Sum-rule bounds on the polarizability of OCl⁻

OCl⁻ has a bond of 1.71 Å, with z pointing from O to Cl. Ĥ is the Coulomb Hamiltonian of 6 electrons (20 more are frozen) in 6 orbitals: 7σ² 3π⁴ of Hartree–Fock (RHF) in aug-cc-pVDZ, and the 3 virtual combinations spanning their coupled response to an electric field along z. Its rounded integrals define a finite-basis problem, not the continuum one. Energies are in Eh, with totals counted from E(RHF) = −534.308 Eh. The Fock levels are 7σ −0.274 (56% on Cl), 3π −0.142 (56% on O), v₁ 0.349 and v₂ 0.498. Percentages are uncertified weights of orbitals on atoms and, below, of vectors in excitations i → a of the RHF determinant (only the largest are listed).

ψ is the lowest of 55 ¹A₁ states (in C₂v). An excited state n, at ω above it, has strength s = |⟨n|Z|ψ⟩|², where Z sums the electrons' coordinates. Bound α_zz = 2Σs/ω in atomic units, from the sums m_k = Σsωᵏ, which are expectation values in ψ, and a sharp floor under ω. Bounds are rounded outwards. Widths are taken from the printed bounds; other table entries, intermediate steps and diagnostics use unrounded values.

Z takes ψ into 54 excited ¹A₁ states, as 70% 7σ → v₁ and 30% 3π → v₂. The lowest (99.6% 3π² → v₁²) has ω ≥ Δ = 0.396. Both ψ and Δ come from an untimed diagonalization, and are then verified. The sums are m₀ = 6.43591, m₁ = 2.74103, m₂ = 1.17768 and m₃ = 0.515435. Putting every ω at Δ gives Unsöld's α_zz ≤ 2m₀/Δ = 12.872/0.396 ≈ 32.6. The mean is a₁ = m₁/m₀ = 0.42590, so by convexity α_zz ≥ 12.872/0.42590 ≈ 30.22. With the variance b₁² = m₂/m₀ − a₁² ≈ 0.00160, the worst case is a 2×2 matrix with elements a₁, b₁ and a* that has one level at Δ. That needs a* = 0.396 + 0.00160/(0.42590 − 0.396) ≈ 0.45, so α_zz ≤ 12.872/(0.42590 − 0.00160/0.4494) ≈ 30.48. From m₃ the true element is a₂ ≈ 0.9228, and 12.872/(0.42590 − 0.00160/0.9228) ≈ 30.346 is a lower bound again. In general the sums through m_2k fix k Lanczos steps, and α_zz = 2m₀/(a₁ − b₁²/(a₂ − b₂²/…)). As the derivatives of 1/ω alternate in sign, this is too low when cut off after a_k (Gauss), and too high when closed by the a* that puts a pole at Δ (Radau):
k | a_k | b_k | a* | α_zz ≥ | ≤ | width/middle
1 | 0.4259 | 0.03997 | 0.4494 | 30.22 | 30.48 | 0.86%
2 | 0.9228 | 0.1422 | 0.4387 | 30.3462 | 30.3528 | 0.022%
3 | 1.228 | 0.5766 | 0.8175 | 30.3484 | 30.3497 | 0.0043%

The 3 steps take 0.3 ms. At k = 2, Gauss puts the rounded strengths 6.395 at 0.423 and 0.041 at 0.926, and Radau 0.829 at 0.396, 5.574 at 0.427 and 0.033 at 0.964. The uncertified spectrum's main lines are 5.58 at 0.420 (55% 3π → v₂), 0.0832 at 0.430 (87% 3π² → v₁²) and 0.731 at 0.441 (61% 7σ → v₁). Radau's pole at Δ gives 14% of its bound, but that level is dark. The upper side has 51% of the unrounded slack. The oscillator strengths sum to 2m₁ = 5.48, against 6 active electrons.

For comparison, coupled Hartree–Fock with all electrons and all of aug-cc-pVDZ gives α_zz = 37.2 (uncertified). At a frequency ν < 0.396, 2/ω becomes 1/(ω − ν) + 1/(ω + ν). At k = 3, the ν² coefficient of α_zz lies in [169.531, 169.612], and α_zz(ν) in:
ν | k = 1 | k = 2 | k = 3
0.12 | [32.82, 33.23] | [33.000, 33.014] | [33.0037, 33.0065]
0.24 | [44.2, 45.9] | [44.747, 44.827] | [44.761, 44.783]
0.36 | [105, 143] | [110.2, 114.3] | [110.4, 111.9]

Changing O–Cl from 1.71 Å, with new orbitals:
O–Cl | Δ | m₀ | a₁ | b₁ | α_zz at k = 1 | at k = 3
1.50 Å | 0.335 | 6.141 | 0.4507 | 0.0728 | [27.25, 28.13] | [27.892, 27.911]
2.00 Å | 0.336 | 6.577 | 0.3727 | 0.0924 | [35.2, 36.8] | [36.682, 36.693]
2.30 Å | 0.242 | 7.143 | 0.3161 | 0.143 | [45.1, 51.7] | [51.321, 51.382]
2.70 Å | 0.178 | 7.136 | 0.2678 | 0.164 | [53.2, 67.5] | [66.82, 66.99]

So α_zz rises at each step from 1.50 Å to 2.70 Å.